Vibrational levels v = 0 to 5 of ¹³⁸Ba¹³⁰Te

The ¹Σ⁺ state of ¹³⁸Ba¹³⁰Te, not rotating, is modelled in cm⁻¹ on the whole line by

H = −0.3049 d²/dx² + V, V = 30290y² + 300y³ − 1200y⁴ − 1600y⁵ + 3600y⁶, y = 1 − e⁻ˣ < 1.

Here x = 1.1(r − 2.934) for a bond length r in Å, and the reduced mass 66.893 u gives the kinetic coefficient K = 0.3049. V was fitted to CCSD(T)/def2-TZVPP energies from 2.65 to 3.31 Å (rms error 0.3 cm⁻¹ about its unrounded minimum) and made to keep a single well outside that range; the rounded numbers define H.

Enclose the eigenvalues E₀ < … < E₅. Could a single Morse curve have these 6 levels? All claims are about this model, not about experiment.

Bounds, including derived ones and any figure marked "at least", are rounded outwards (lower ones down, upper ones up). Unless stated otherwise, widths and differences come from the printed numbers.

A lower bound on E₅ from a trial function needs one on E₆ first. The Morse curve M = 30150y² lies under V, since V − M ≈ 140y² + 300y³ − 1200y⁴ − 1600y⁵ + 3600y⁶ is never negative for y ≤ 1 (Sturm's theorem). Its levels, 191.7575(v + ½) − 0.3049(v + ½)², are lower bounds by the min–max principle: E₀ ≥ 95.8, E₁ ≥ 286.9, E₂ ≥ 477.4, E₃ ≥ 667.4, E₄ ≥ 856.7, E₅ ≥ 1045.4 and E₆ ≥ 1233.5.

As trial functions take φ_v = exp(−(314.53 − v)x − 315e⁻ˣ) L_v^(629.06 − 2v)(630e⁻ˣ), with L a Laguerre polynomial. They are the eigenfunctions of a Morse curve close to 30254(y + 9.52×10⁻⁵)², and their mean energies ε and variances σ² are rational. Kato's inequalities, ε − σ²/(β − ε) ≤ E_v ≤ ε + σ²/(ε − α) for E_(v−1) ≤ α < ε < β ≤ E_(v+1), pass each level's best bound so far to its neighbour. Going down, the first step is 1047.502920 − 0.1140/(1233.5 − 1047.502920) for E₅. Going up from E₀ ≤ 96.01698, the first step is 287.582970 + 0.07078/191.56599 for E₁.

v | ε | σ² | lower | upper
0 | 96.016972 | 0.03543 | 96.01678 | 96.01698
1 | 287.582970 | 0.07078 | 287.58259 | 287.58334
2 | 478.513542 | 0.06913 | 478.51317 | 478.51391
3 | 668.809713 | 0.06033 | 668.80939 | 668.81004
4 | 858.472503 | 0.06878 | 858.47213 | 858.47287
5 | 1047.502920 | 0.1140 | 1047.50230 | 1047.50353

Lehmann's method uses all functions at once: if (H − λ)(H − 1233.5) is negative on a j-dimensional space, at least j levels lie between λ and 1233.5, and as at most 6 lie below that, E_(6−j) > λ. Take exp(−(309.53 + k)x − 315e⁻ˣ) for k = 0, …, N − 1, which span φ₀ to φ₅ at N = 6. With Ritz values from above, the widths, in parts per million of the fundamental (191.6 cm⁻¹), are as follows. The first row is the table above, and the others are taken before rounding. Only the first row's time includes optimizing the exponents.

functions | E₀ | E₁ | E₂ | E₃ | E₄ | E₅ | time
one each | 1.0 | 3.9 | 3.9 | 3.4 | 3.9 | 6.4 | 700 ms
N = 6 | <0.001 | <0.001 | 0.045 | 0.28 | 0.74 | 2.7 | 8 ms
N = 10 | <0.001 | <0.001 | <0.001 | <0.001 | <0.001 | 0.048 | 10 ms
N = 14 | <0.001 | <0.001 | <0.001 | <0.001 | <0.001 | <0.001 | 10 ms

For v = 2 and 3, ε is provably below E_v (by up to 2.8×10⁻⁵), so the mean alone would have been a false upper bound. The best of these enclosures for ¹³⁸Ba¹³⁰Te, rounded outwards, are:

v | E_v | E_v − 2E_(v−1) + E_(v−2)
0 | [96.01680, 96.01681] | –
1 | [287.58294, 287.58295] | –
2 | [478.51357, 478.51358] | [−0.63553, −0.63549]
3 | [668.80973, 668.80974] | [−0.63449, −0.63445]
4 | [858.47245, 858.47246] | [−0.63346, −0.63342]
5 | [1047.50275, 1047.50276] | [−0.63244, −0.63240]

A Morse spectrum has equal second differences, so these levels are not one. Extrapolating it from the lowest three gives 10E₂ − 15E₁ + 6E₀ for v = 5. That lies in [1047.49225, 1047.49256], and is too low by at least 0.010 cm⁻¹.

Gaps and ratios use the printed bounds unless stated. Intermediate decimals and uncertified values are each rounded from full precision.